Effective mass along ∇x from the ground state's density, in an orthorhombic lattice with space group Pmma

In the infinite continuum, H = −∇² + (∇²√ρ)/√ρ has ground state √ρ, where

ρ = 1 + 0.3 C₁ + 0.25 C₂ − 0.2 C₃
C₁ = cos y
C₂ = sin x sin z
C₃ = cos y cos z

The coordinates are the phases of the reciprocal basis vectors, in which ∇² = ∂x² + 1.5∂y² + 2∂z². For small k along ∇x the lowest band is φ|k|². Bound φ = m/m*, which is also a mean-field condensate's superfluid fraction at this density.

Bounds are rounded outwards (lower ones down, upper ones up). Percentages come from the printed numbers.

For periodic u, the state √ρ exp(iκ(x + u)) has energy κ²J, where J = ⟨ρ|∇(x + u)|²⟩ is a mean over the cell. The best u is exact to order κ², so φ = min J. Subdividing the cell proves 0.37 ≤ ρ ≤ 1.63, so φ ≥ 0.37. By Cauchy–Schwarz, any conserved current also gives a lower bound. A uniform one gives φ ≥ 1/⟨1/ρ⟩ ≥ 0.91, and straight streamlines (Leggett) the mean of each line's harmonic mean, φ ≥ 0.98. At fixed x, ρ averages to 1, so no u(x) improves on φ ≤ 1.

Any u has a residual r = ∇·ρ∇(x + u), and correcting it would lower J by exactly ⟨r (−∇·ρ∇)⁻¹ r⟩. Replacing ρ there by its extremes puts the minimum between J − R/0.37 and J − R/1.63, where R = ⟨r (−∇²)⁻¹ r⟩. These five waves are needed, with −∇²f = tf:

wave | t | mean square
f₁ = cos x sin z | 3 | 1/4
f₂ = sin 2x | 4 | 1/2
f₃ = cos x cos y sin z | 4.5 | 1/8
f₄ = cos x cos y sin 2z | 10.5 | 1/8
f₅ = sin 2x cos 2z | 12 | 1/4

∇x·∇C₁ = 0, ∇x·∇C₂ = f₁ and ∇x·∇C₃ = 0. So u = 0 has r = 0.25 f₁ and R = 0.25²×(1/4)/3 ≈ 0.005208, giving 0.9859 ≤ φ ≤ 0.9969. Next vary u in f₁.

−∇·(C₁∇f₁) = 3 f₃
−∇·(C₂∇f₁) = (1/2) f₂ − (3/2) f₅
−∇·(C₃∇f₁) = (5/2) f₄

With coefficient c₁, J = 1 − 0.125 c₁ + 0.75 c₁². Near its minimum, u = 0.083 f₁ has J ≈ 0.994792 and
r = 0.001 f₁ − 0.010375 f₂ − 0.0747 f₃ + 0.0415 f₄ + 0.031125 f₅.
Then R ≈ 0.0002092 (its largest parts being 74% from f₃, 9.8% from f₄ and 9.6% from f₅), so 0.99422 ≤ φ ≤ 0.99467. The best u has the symmetry of ∇x·∇ρ, and all such waves up to a cutoff give:

symmetrized waves in u | J ≤ | φ ≥ | φ ≤ | width/(1 − φ) | time
1 with t ≤ 3 | 0.99480 | 0.99422 | 0.99467 | 8.3% | 28 ms
3 with t ≤ 4.5 | 0.99462 | 0.99447 | 0.99459 | 2.2% | 7 ms
8 with t ≤ 9 | 0.994610 | 0.994481 | 0.994581 | 1.8% | 0.6 ms
18 with t ≤ 16.5 | 0.9945561 | 0.9945532 | 0.9945555 | 0.042% | 0.8 ms
40 with t ≤ 25.5 | 0.99455498 | 0.99455428 | 0.99455482 | 0.0099% | 1 ms
88 with t ≤ 43 | 0.99455467 | 0.99455465 | 0.99455467 | 0.00037% | 9 ms

So 1.00547514 ≤ m*/m ≤ 1.00547517. Second order in ρ − 1 gives 1 − 0.005208, which is provably too high, by about 4.4% of 1 − φ. Along ∇y, φ lies in [0.94847, 0.94848], so that direction is heavier. Along ∇z, φ lies in [0.98295, 0.98296], so that direction is heavier.

Changing the modulation gives:

ρ | second order | certified φ
1 + 0.15 C₁ + 0.125 C₂ − 0.1 C₃ | 0.99870 | [0.99868, 0.99869]
1 + 0.25 C₂ − 0.2 C₃ | 0.99479 | [0.99473, 0.99474]
1 + 0.3 C₁ − 0.2 C₃ | 1 | 1
1 + 0.3 C₁ + 0.25 C₂ | 0.99479 | [0.99458, 0.99459]